A ladder of bounds on the lowest ¹Σ⁺ and ³Σ⁺ levels of BeH₆⁸⁺ (line, R = 1.5 bohr)

Two electrons move in the continuum around fixed nuclei: Be, H(1), H(2), H(3), H(4), H(5) and H(6) lie on a line in that order, with spacing R, where R = 1.5. In atomic units Ĥ = h₁ + h₂ + 1/r₁₂, with h = −∇²/2 − 4/r_Be − 1/r_H(1) − 1/r_H(2) − 1/r_H(3) − 1/r_H(4) − 1/r_H(5) − 1/r_H(6). Energies omit the nuclear repulsion, 5·1/1.5 + 4/1.5 + 4·1/3 + 4/3 + 3·1/4.5 + 4/4.5 + 2·1/6 + 4/6 + 1/7.5 + 4/7.5 + 4/9 ≈ 12.333. The point group is C∞v, of whose rotations about the z axis only multiples of 45° are used to sort the states. In each of the sectors ¹Σ⁺ (totally symmetric) and ³Σ⁺, the levels are E₀ ≤ E₁ ≤ …, with each multiplet counted once. Enclose E₀.

Bounds are rounded outwards (lower ones and ρ down, upper ones up). Percentage gaps come from the printed numbers.

The simplest bound unites the centres. With the hydrogen-like g_A = −∇²/2 − 10/r_A, h = (2/5)g_Be + (1/10)g_H(1) + (1/10)g_H(2) + (1/10)g_H(3) + (1/10)g_H(4) + (1/10)g_H(5) + (1/10)g_H(6), so dropping the repulsion and filling each g's shells gives at least −100 for singlets (1s²) and −62.5 for triplets (1s 2s). The states of h below −2.86 are counted by the eigenvalues above 1 of its Birman–Schwinger kernel. Expanding that in 1995 Sturmians, with a bound on the rest, shows that eigenvalue number 9 is at most 0.995, so there are only 8: 6×σ + π. Gaussian orbitals |i⟩ approximate those, and 9×σ + 2×π + δ more allow for correlation. Bounds on their residuals prove h ≥ Σ eᵢ|i⟩⟨i| − 2.86(1 − P), where P projects on all 23. These are the main ones used below, with their radius about the centre of charge, their mean inverse distance from each kind of centre (which shows where they sit) and their e:

orbital | √⟨r²⟩ | ⟨1/r_Be⟩ | ⟨1/r_H(1)⟩ | ⟨1/r_H(2)⟩ | ⟨1/r_H(3)⟩ | ⟨1/r_H(4)⟩ | ⟨1/r_H(5)⟩ | ⟨1/r_H(6)⟩ | e
1σ | 3.17 | 4.00 | 0.67 | 0.33 | 0.22 | 0.17 | 0.13 | 0.11 | −9.645
2σ | 2.14 | 0.83 | 1.39 | 0.63 | 0.32 | 0.22 | 0.16 | 0.13 | −4.427
3σ | 1.72 | 0.38 | 0.52 | 0.99 | 0.91 | 0.50 | 0.28 | 0.19 | −3.706
4σ | 2.9 | 0.32 | 0.40 | 0.58 | 0.62 | 0.89 | 0.57 | 0.30 | −3.341
5σ | 3.9 | 1.03 | 0.46 | 0.29 | 0.20 | 0.17 | 0.13 | 0.11 | −3.284
6σ | 3.5 | 0.32 | 0.39 | 0.45 | 0.64 | 0.56 | 0.79 | 0.44 | −2.980

¹Σ⁺ has 15·16/2 (σ⊗σ) + 3·4/2 (π⊗π) + 1·2/2 (δ⊗δ) = 127 configurations. ³Σ⁺ has 15·14/2 (σ⊗σ) + 3·2/2 (π⊗π) = 108 configurations. Without repulsion a configuration has its bare energy, the sum of its e. A state with an electron outside P is only known to lie above −9.645 − 2.86 = −12.505, a ceiling on every bound from these orbitals. Bazley's projection restores part of the repulsion: by Cauchy–Schwarz, 1/r₁₂ is at least the operator that is (Q r₁₂ Q)⁻¹ on a set Q of configurations and 0 elsewhere, so that replacement lowers every level.

Alone in Q, a configuration is lifted by 1/⟨r₁₂⟩, which is less than its true ⟨1/r₁₂⟩, while the others stay at their bare energies. The lowest few are:

sector | configuration | bare | ⟨r₁₂⟩ | bare + 1/⟨r₁₂⟩ | ⟨1/r₁₂⟩
¹Σ⁺ | (1σ)² | −9.645 − 9.645 = −19.290 | 0.5475 | −17.46 | 2.50
¹Σ⁺ | 1σ 2σ | −9.645 − 4.427 = −14.072 | 1.598 | −13.45 | 0.835
¹Σ⁺ | 1σ 3σ | −9.645 − 3.706 = −13.351 | 3.661 | −13.08 | 0.378
¹Σ⁺ | 1σ 4σ | −9.645 − 3.341 = −12.986 | 4.900 | −12.78 | 0.328
¹Σ⁺ | 1σ 5σ | −9.645 − 3.284 = −12.929 | 1.467 | −12.25 | 0.993
³Σ⁺ | 1σ 2σ | −9.645 − 4.427 = −14.072 | 1.634 | −13.46 | 0.734
³Σ⁺ | 1σ 3σ | −9.645 − 3.706 = −13.351 | 3.670 | −13.08 | 0.351
³Σ⁺ | 1σ 4σ | −9.645 − 3.341 = −12.986 | 4.910 | −12.78 | 0.303
³Σ⁺ | 1σ 5σ | −9.645 − 3.284 = −12.929 | 1.505 | −12.26 | 0.822
³Σ⁺ | 1σ 6σ | −9.645 − 2.980 = −12.625 | 5.447 | −12.44 | 0.290

With Q made of all configurations of the lowest orbitals (72 s in all), each sector's first two levels are bounded as follows:

orbitals | size of Q in ¹Σ⁺ | E₀ ≥ | E₁ ≥ | size of Q in ³Σ⁺ | E₀ ≥ | E₁ ≥
1 | 1 | −17.464 | −14.072 | 0 | −14.072 | −13.351
2 | 3 | −17.448 | −13.436 | 1 | −13.460 | −13.351
3 | 6 | −17.445 | −13.429 | 3 | −13.453 | −13.049
5 | 7 | −17.441 | −13.428 | 3 | −13.453 | −13.049
8 | 22 | −17.402 | −13.418 | 15 | −13.444 | −13.039
17 | 52 | −17.347 | −13.405 | 39 | −13.432 | −13.034
23 | 127 | −17.170 | −13.381 | 108 | −13.418 | −13.027

For a normalized ψ of K symmetrized correlated Gaussians, λ = ⟨Ĥ⟩ is an upper bound and r = (Ĥ − λ)ψ is the residual. If λ < ρ ≤ E₁, then (Ĥ − E₀)(Ĥ − ρ) ≥ 0, which gives Temple's E₀ ≥ λ − ‖r‖²/(ρ − λ). Even with half its kinetic energy, h is certified to stay above −24. So with T the electrons' kinetic energy and any s > 0, Ĥ + c ≥ (T + s)/2 for c = 48 + s/2. Dividing the product by Ĥ + c discounts the residual's short wavelengths, and gives the weighted bound E₀ ≥ λ − μ(ρ + c)/(ρ − λ) for a certified μ ≥ 2⟨r|(T + s)⁻¹|r⟩. Both norms are rounded up far enough to cover the rounding of λ.

¹Σ⁺ has ρ = −13.381, s = 10 and c = 53:

K | λ | ‖r‖² | μ | Temple's bound | weighted bound | seconds
2 | −16.594 | 119 | 0.712 | −53.7 | −25.374 | 0.1
4 | −16.856 | 75.0 | 0.177 | −38.5 | −18.875 | 0.2
8 | −16.924 | 39.6 | 0.0247 | −28.2 | −17.201 | 0.5
16 | −16.9340 | 18.6 | 0.00389 | −22.17 | −16.9774 | 1.0
32 | −16.93554 | 6.59 | 0.000325 | −18.79 | −16.93917 | 2.4
64 | −16.935666 | 2.40 | 1.97×10⁻⁵ | −17.611 | −16.935886 | 7.8
128 | −16.9356731 | 1.25 | 1.41×10⁻⁶ | −17.288 | −16.9356889 | 27

In the last row ρ − λ = 3.5546731, so the weighted bound subtracts 1.41×10⁻⁶·39.619/3.5546731 ≤ 0.0000158.

³Σ⁺ has ρ = −13.027, s = 10 and c = 53:

K | λ | ‖r‖² | μ | Temple's bound | weighted bound | seconds
4 | −13.231 | 52.8 | 0.186 | −272.1 | −49.677 | 0.2
8 | −13.327 | 36.6 | 0.0811 | −135.4 | −24.134 | 0.4
16 | −13.379 | 26.8 | 0.0365 | −89.6 | −17.524 | 0.9
32 | −13.397 | 12.8 | 0.00772 | −48.0 | −14.232 | 2.4
64 | −13.401 | 5.78 | 0.00130 | −28.9 | −13.540 | 6.0
128 | −13.4017 | 2.43 | 0.000141 | −19.89 | −13.4168 | 18
256 | −13.40182 | 1.13 | 1.29×10⁻⁵ | −16.42 | −13.40320 | 68

In the last row ρ − λ = 0.37482, so the weighted bound subtracts 1.29×10⁻⁵·39.973/0.37482 ≤ 0.00138.

Here are the lower bounds together. In brackets is each one's gap to the best upper bound, relative to the ionization energy (the ion's ground energy, from a separate trial function, less this level's upper bound: −9.638 + 16.935 = 7.297 for ¹Σ⁺, −9.638 + 13.401 = 3.763 for ³Σ⁺).

method | ¹Σ⁺ | ³Σ⁺
united centres | −100 (1138%) | −62.5 (1305%)
bare | −19.290 (32%) | −14.072 (18%)
Bazley, one configuration | −17.464 (7.2%) | −13.460 (1.5%)
Bazley, 23 orbitals | −17.170 (3.2%) | −13.418 (0.43%)
Temple | −17.288 (4.8%) | −16.42 (80%)
weighted | −16.9356889 (0.00022%) | −13.40320 (0.037%)
E₀ ∈ | [−16.9356889, −16.9356731] | [−13.40320, −13.40182]

³Σ⁺ − ¹Σ⁺ is in [3.5324731, 3.5338689], and the first row whose bound on ³Σ⁺ proves that order is "bare". Adding at least 12.333 for the centres puts ¹Σ⁺ above −4.603, at least 8.994 above separated ground-state Be²⁺ + H⁺ + H⁺ + H⁺ + H⁺ + H⁺ + H⁺ (at most −(4 − 5/16)² ≤ −13.597, by a screened 1s² trial function). Adding at least 12.333 for the centres puts ³Σ⁺ above −1.071, at least 7.429 above separated ground-state Be³⁺ + H + H⁺ + H⁺ + H⁺ + H⁺ + H⁺ (−8 − 1/2 = −8.5). The lowest triplet is ³Σ⁺, as the same methods give at least −12.505 in every other sector. The last trial functions have these means, which are not bounds (Σ runs over the electrons, and equivalent centres are averaged):

state | kinetic energy | r₁₂ | 1/r₁₂ | Σ1/r_Be | Σ1/r_H(1) | Σ1/r_H(2) | Σ1/r_H(3) | Σ1/r_H(4) | Σ1/r_H(5) | Σ1/r_H(6)
¹Σ⁺ | 13.613 | 0.621 | 2.184 | 7.359 | 1.353 | 0.671 | 0.446 | 0.334 | 0.267 | 0.223
³Σ⁺ | 9.204 | 2.12 | 0.575 | 4.616 | 1.916 | 1.158 | 0.649 | 0.423 | 0.316 | 0.253